A Delsarte–Yudin test of a cyclic code of length 23 and dimension 12 over GF(2) as a ground state of exp(−2r²) on S²²

N = 4096 classical particles lie on the unit sphere in ℝ²³, and r is the chord between two. The energy E sums exp(−2r²) over all 8386560 pairs, and E₀ is its minimum. The candidate is the sequences of length 23 over GF(2) that obey the linear recurrence with characteristic polynomial z¹² + z¹¹ + z¹⁰ + z⁹ + z⁸ + z⁵ + z² + 1, with each symbol replaced by ±1 and the whole vector normalized.

Bounds are rounded outwards (lower ones down, upper ones up). Unlike other decimals, differences from a bound (also as percentages) use its printed value, and shares of the slack are rounded so that they add up.

Words that differ in w places have the inner product 1 − (2/23)w. The code is linear, and listing it gives each word's partners as 253 at w = 7, 506 at w = 8, 1288 at w = 11, 1288 at w = 12, 506 at w = 15, 253 at w = 16, 1 at w = 23.

With t = x·y = 1 − r²/2, a pair has f(t) = exp(4t − 4). The zonal polynomials of S²² are P₁ = t, P₂ = (23t² − 1)/22, P₃ = (25t³ − 3t)/22, P₄ = (225t⁴ − 50t² + 1)/176, P₅ = (261t⁵ − 90t³ + 5t)/176, P₆ = (8091t⁶ − 3915t⁴ + 405t² − 5)/4576, P₇ = (9889t⁷ − 6293t⁵ + 1015t³ − 35t)/4576, … Decimals are calculated from unrounded values, and then rounded.
t | partners n | f | P₂ | P₃ | P₄ | P₅
−1 | 1 | 0.000335463 | 1 | −1 | 1 | −1
−9/23 | 253 | 0.00382875 | 29/253 | −1971/133837 | −0.0078450 | 0.0059173
−7/23 | 506 | 0.00542145 | 13/253 | 1267/133837 | −0.0096643 | 0.0018972
−1/23 | 1288 | 0.0153919 | −1/23 | 71/12167 | 1441/279841 | −7681/6436343
1/23 | 1288 | 0.0217947 | −1/23 | −71/12167 | 1441/279841 | 7681/6436343
7/23 | 506 | 0.0618769 | 13/253 | −1267/133837 | −0.0096643 | −0.0018972
9/23 | 253 | 0.0876168 | 29/253 | 1971/133837 | −0.0078450 | −0.0059173
So E/N = ½ Σ n f = 52.5427. The candidate's structure factors S_k = 1 + Σ n P_k are S₁ = 0, S₂ = 0, S₃ = 0, S₄ = 18432/12167, S₅ = 0, S₆ = 0.15900, S₇ = 0, so it's a 3-design. Any configuration's S_k are sums of squares, and for h = Σ c_k P_k,
2E/N = 4096c₀ − h(1) + Σ n (f − h) + Σ_(k≥1) c_k S_k.
A bound needs h ≤ f and c₁, c₂, … ≥ 0.

In an ideal 6-design, the 4095 partners would have Σt = −1, Σt² = 4073/23, Σt³ = −1, Σt⁴ = 11713/575, Σt⁵ = −1, Σt⁶ = 3061/1035. Radau quadrature puts them at −1 and the roots of 99675t³ + 1575t² − 11075t − 63, that is at −1, −0.3385, −0.0057, 0.3284, with weights 0.78, 760.18, 2507.71, 826.33. Let h touch f nearby. The divided differences of f at −1, −1/3, −1/3, 0, 0, 1/3, 1/3 start, order by order, with 0.000335463, 0.00673873, 0.0188596, 0.0445942, 0.0602398, 0.0770539, 0.0697286.
Newton's products expand as
t + 1 = 1 + P₁
(t + 1)(t + 1/3) = 26/69 + (4/3) P₁ + (22/23) P₂
(t + 1)(t + 1/3)² = 38/207 + (202/225) P₁ + (110/69) P₂ + (22/25) P₃
(t + 1)(t + 1/3)²t = 202/5175 + (14/45) P₁ + (22/23) P₂ + (22/15) P₃ + (176/225) P₄
(t + 1)(t + 1/3)²t² = 14/1035 + (26/225) P₁ + (286/621) P₂ + (6446/6525) P₃ + (176/135) P₄ + (176/261) P₅
(t + 1)(t + 1/3)²t²(t − 1/3) = 8/15525 + (8/675) P₁ + (3608/54027) P₂ + (5368/19575) P₃ + (34672/62775) P₄ + (704/783) P₅ + (4576/8091) P₆
So h = 0.0257967 + 0.100392 P₁ + 0.186896 P₂ + 0.222837 P₃ + 0.186089 P₄ + 0.114653 P₅ + 0.0394362 P₆. The slack f − h = (t + 1)(t + 1/3)²t²(t − 1/3)² f⁽⁷⁾(ξ)/5040 is nonnegative, like every derivative of f. Hence E₀/N ≥ (4096c₀ − h(1))/2 ≈ (4096 × 0.0257967 − 0.8761)/2, and
52.393 ≤ E₀/N ≤ 52.543.

These bounds differ by 0.150, which is 48% of the 0.311 saved over random positions. Of the slack, 0.5% comes from t = −9/23, 0.1% from t = −7/23, 0.4% from t = −1/23, 0.4% from t = 1/23, 0.4% from t = 7/23, 1.6% from t = 9/23, 94.5% from S₄ and 2.1% from S₆.

Lower degrees give 37 (degree 1, contacts at −0.0002), 42.7 (degree 2, contacts at −1, 0.043), 51.1 (degree 3, contacts at −0.211, 0.205), 51.83 (degree 4, contacts at −1, −0.168, 0.238) and 52.37 (degree 5, contacts at −0.363, −0.023, 0.319).